20 + 12 unequal charges on the sphere S² with the logarithmic repulsion −ln r

32 classical particles lie on the unit sphere in ℝ³: 20 of kind A with charge q = 1 and 12 of kind B with charge q = 3. A pair at chord distance r has the energy qq′ times −ln r. Enclose the lowest total energy E₀.

Bounds are rounded outwards (lower ones down, upper ones up). Unless stated otherwise, gaps come from the printed bounds.

With t = x·y = 1 − r²/2, two unit charges have f(t) = −½ ln(2 − 2t). The zonal polynomials of S² are P₁ = t, P₂ = (3t² − 1)/2, P₃ = (5t³ − 3t)/2, P₄ = (35t⁴ − 30t² + 3)/8, … By the addition theorem, Σ_ij z_i z_j P_k(t_ij) ≥ 0 for any weights z.

First take z = q. Then any h = Σ c_k P_k ≤ f with c₁, c₂, … ≥ 0 gives E₀ ≥ [3136c₀ − 128h(1)]/2, as Σq = 56 and Σq² = 128. That is the Delsarte–Yudin problem for M = 49/2 ≈ 24.5 equal particles. If their low multipoles vanished, a particle's partners would have Σ t^j = M⟨t^j⟩ − 1, with the uniform average ⟨t^j⟩, that is −1, 7.1667, −1, 3.9, −1, 2.5, … The best h of degree m touches f at the nodes t of their Gauss or Radau rule, with weights w, and proves 64 Σ w f. The table skips some m, and uses the unrounded t and w.
m | t (w) | f(t) | lower bound
1 | −0.043 (23.5) | −0.3674 | −553
2 | −1 (5.84), 0.274 (17.66) | −0.6931, −0.1864 | −469.8
3 | −0.599 (11.62), 0.502 (11.88) | −0.5814, 0.001852 | −430.9
4 | −1 (2.56), −0.332 (11.83), 0.602 (9.11) | −0.6931, −0.4899, 0.1145 | −417.8
5 | −0.792 (6.29), −0.073 (10.17), 0.671 (7.04) | −0.6382, −0.3817, 0.2094 | −411.17
7 | −0.888 (3.45), −0.455 (6.83), 0.157 (7.67), 0.716 (5.55) | −0.6644, −0.5341, −0.2612, 0.2820 | −408.33

A single h touches f at the same t for all pairs, whatever their charges. Instead give pairs of the kinds a and b their own h_ab = c_ab + Σ G_k[a, b] P_k ≤ f. If the matrices G_k are positive semidefinite, each multipole term T_k = ½ Σ_ij q_i q_j G_k[a_i, a_j] P_k(t_ij) is nonnegative, and E is a constant plus Σ_pairs qq′(f − h_ab) + Σ T_k. A certificate of degree 4, checked in interval arithmetic, is
h_AA = −0.23003 + 0.6704 P₁ + 0.294 P₂ + 0.1468 P₃ + 0.06 P₄
h_AB = −0.2313 + 0.6551 P₁ + 0.274 P₂ + 0.1228 P₃ + 0.0419 P₄
h_BB = −0.23458 + 0.6402 P₁ + 0.2554 P₂ + 0.1036 P₃ + 0.0298 P₄
The G_k pass an exact positivity test, with determinants 3.4×10⁻⁵, 1.2×10⁻⁵, 0.00013, 3.2×10⁻⁵. The constant is qq′c_ab for each pair, less ½q² Σ_k G_k[a, a] for each particle:
E₀ ≥ 190 × (−0.23003) + 720 × (−0.2313) + 594 × (−0.23458) − 10 × 1.1712 − 54 × 1.029 = −416.86022.

Semidefinite programs give the best certificates. The middle columns are the dual optimum's nearest shell with at least 0.05 partners, as t (partners), and are uncertified.
degree | A around A | A around B | B around B | lower bound | seconds
1 | 0.006 (19) | −0.032 (20) | −0.071 (11) | −553 | 0.1
2 | 0.34 (15.08) | 0.288 (14.54) | 0.233 (8.46) | −469.4 | 0.1
4 | 0.693 (9.22) | 0.619 (6.47) | 0.539 (4.93) | −416.82 | 0.2
7 | 0.847 (4.79) | 0.733 (3.66) | 0.614 (3.8) | −406.10 | 0.4
10 | 0.873 (2.54) | 0.757 (4.52) | 0.61 (2.9) | −405.260 | 0.6
16 | 0.874 (2.33) | 0.764 (4.33) | 0.625 (2.54) | −405.065 | 1.1
24 | 0.874 (2.31) | 0.764 (4.35) | 0.625 (2.53) | −405.064 | 1.8

The best of 800 numerical descents (point group C1) has its nearest pairs in these ranges (up to four in a row).
pairs | t (partners) | energy of all such pairs
A around A | 0.89 to 0.84 (2.4), 0.69 to 0.51 (1.9), 0.45 to 0.01 (4.6), −0.05 to −0.36 (4.4) | −45.0577
A around B | 0.8 to 0.7 (4.25), 0.51 to 0.3 (3.42), 0.19 to −0.85 (10.83), −0.93 to −0.97 (1.5) | −174.1411
B around B | 0.66 to 0.59 (2.33), 0.52 (0.17), 0.3 to 0.09 (2.5), −0.001 (0.17) | −185.7461
So −405.064 ≤ E₀ ≤ −404.944. Relative to the correlation energy (the 114.5 saved over random positions), the gap is 3.0% with a single h of degree 7, and with matrices 129% at degree 1, 56% at 2, 10% at 4, 1.0% at 7, 0.28% at 10, 0.11% at 16 and 0.10% at 24.

From unrounded values, the last gap comes from f − h on AB pairs (19%), T₁₁ (10%), f − h on BB pairs (10%), f − h on AA pairs (9%) and other terms, each no larger (52% in all). In the degree-24 certificate, the top eigenvectors of G₁, G₂, …, times the charges, weight a B 2.89, 2.68, 2.37, 1.97, 1.5, 0.97, 0.4, −0.19 times as much as an A, against the charge ratio 3.